Closed-walk bounds for the Γ-matrix Kitaev model on a 1/3-depleted simple cubic lattice, K = (1, 1, 1, 1)

Spins 3/2, each with five anticommuting Hermitian matrices Γ that square to 1, sit on an infinite simple cubic lattice with 1/3 of its sites removed. Its 3D cell has four sites (A, B, C1, C2), and C1(0,1,0) is C1 shifted by (0,1,0) cells. Each cell's seven bonds form four symmetry classes:
class 1, K₁ = 1: C1–C2 (making dimers)
class 2, K₂ = 1: A–C1(0,1,0), A–C2(−1,0,−1) (making three-site paths)
class 3, K₃ = 1: A–B, A–B(−1,1,0) (making chains)
class 4, K₄ = 1: B–C1, B–C2(0,0,−1) (making three-site paths)
A site uses a different Γ for each of its bonds in H = Σ K ΓᵢΓⱼ. Bound the ground-state energy per site, e, without assuming a flux sector.

Bounds are rounded outwards (lower ones down, upper ones up). Gaps come from the printed bounds.

Kitaev's mapping turns H into free Majorana fermions with conserved bond signs uᵢⱼ = −uⱼᵢ = ±1. For the best signs, e = −⟨|ε|⟩/2, averaged over the eigenvalues ε of Mᵢⱼ = iKuᵢⱼ. Row sums show |ε| ≤ 4. The moments μₙ = ⟨εⁿ⟩ count closed walks, and odd loops cancel against their reverses. Let w₁, w₂, w₃ be the mean product of iu around these loops, from −1 (π flux) to 1:
w₁: A–B–C2(0,0,−1)–A(1,0,0)–B(0,1,0)–C1(0,1,0), two hexagons a cell
w₂: A–B–A(1,−1,0)–C1(1,0,0)–B(1,0,0)–A(1,0,0)–B(0,1,0)–C1(0,1,0), two octagons a cell
w₃: A–B–C1–C2–A(1,0,1)–B(0,1,1)–C2(0,1,0)–C1(0,1,0), two octagons a cell
With ΣK² = 4 at A, 4 at B and 3 at C1,
  μ₂ = 7/2
  μ₄ = 43/2
  μ₆ = 313/2 + 6w₁
  μ₈ = 2475/2 + 128w₁ + 8w₂ + 8w₃
  μ₁₀ = 20557/2 + 1900w₁ + 220w₂ + 200w₃ + 85v
where −1 ≤ v ≤ 1 averages the 17 further loops a cell that 10 steps can trace.

Cauchy–Schwarz gives e ≥ −√μ₂/2 ≥ −0.9355. An even polynomial that touches t = |ε| from above at 1 and 3 uses more:
  171 + 235t² − 23t⁴ + t⁶ − 384t = (t − 1)²(t − 3)²(19 + 8t + t²) ≥ 0.
Averaging gives 384⟨|ε|⟩ ≤ 1311/2 + 6w₁, which is at most 1323/2, at w₁ = 1. So e ≥ −441/512 > −0.8614.

For a trial sector, take u = 1 along each bond as listed, but −1 on B–C1 and A(0,0,1)–C2(−1,0,0), repeated by (1,0,0), (0,1,2) and (0,1,0). Then w₁ = 1, w₂ = 1 and w₃ = −1, and this sector has μ₄ = 43/2 and μ₆ = 325/2. Hölder's inequality gives e ≤ −√(μ₂³/μ₄)/2 ≤ −0.7060, and polynomials under |ε| of degree 8, 12 and 32 give −0.7825, −0.8033 and −0.8239. An uncertified band sum is −0.8275.

Any even polynomial above |ε| on [0, 4] bounds e from below once every loop is given its worst flux. A linear program picks one of each degree, and Sturm's theorem checks it. The last two columns describe the uncertified optimum, and like the gap they use the loop relations.
degree | loop types | e ≥ | with loop relations | relative gap to −0.8239 | touches at t | w₁, w₂, w₃
2 | 0 | −0.9355 | −0.9355 | 14% | 1.9 | –
4 | 0 | −0.8961 | −0.8961 | 8.8% | 1.7, 4.0 | –
6 | 1 | −0.8559 | −0.8559 | 3.9% | 1.2, 2.8 | 1
8 | 3 | −0.8515 | −0.8502 | 3.2% | 1.1, 2.7, 4.0 | 1, 1, −1
10 | 11 | −0.8447 | −0.8396 | 1.9% | 0.9, 2.1, 3.1 | 1, 1, −1
12 | 29 | −0.8444 | −0.8377 | 1.7% | 0.8, 2.0, 3.0, 4.0 | 1, 1, −1
14 | 106 | −0.8444 | −0.8336 | 1.2% | 0.7, 1.8, 2.7, 3.2 | 0.94, 0.89, −0.79
Two loops of type 1 merge into one of type 2, whose sign is their product. That relation requires 2w₁ − w₂ ≤ 1. Without the relations, the optimum at degree 8 has w₁ = 1 and w₂ = −1, which makes the left side 3.

The best lower bound is the table's entry for degree 14 with loop relations, from a separate polynomial that isn't printed. So −0.8336 ≤ e ≤ −0.8239. The 0.0097 between the bounds is too wide for this energy argument to fix the sign of w₁, w₂ or w₃.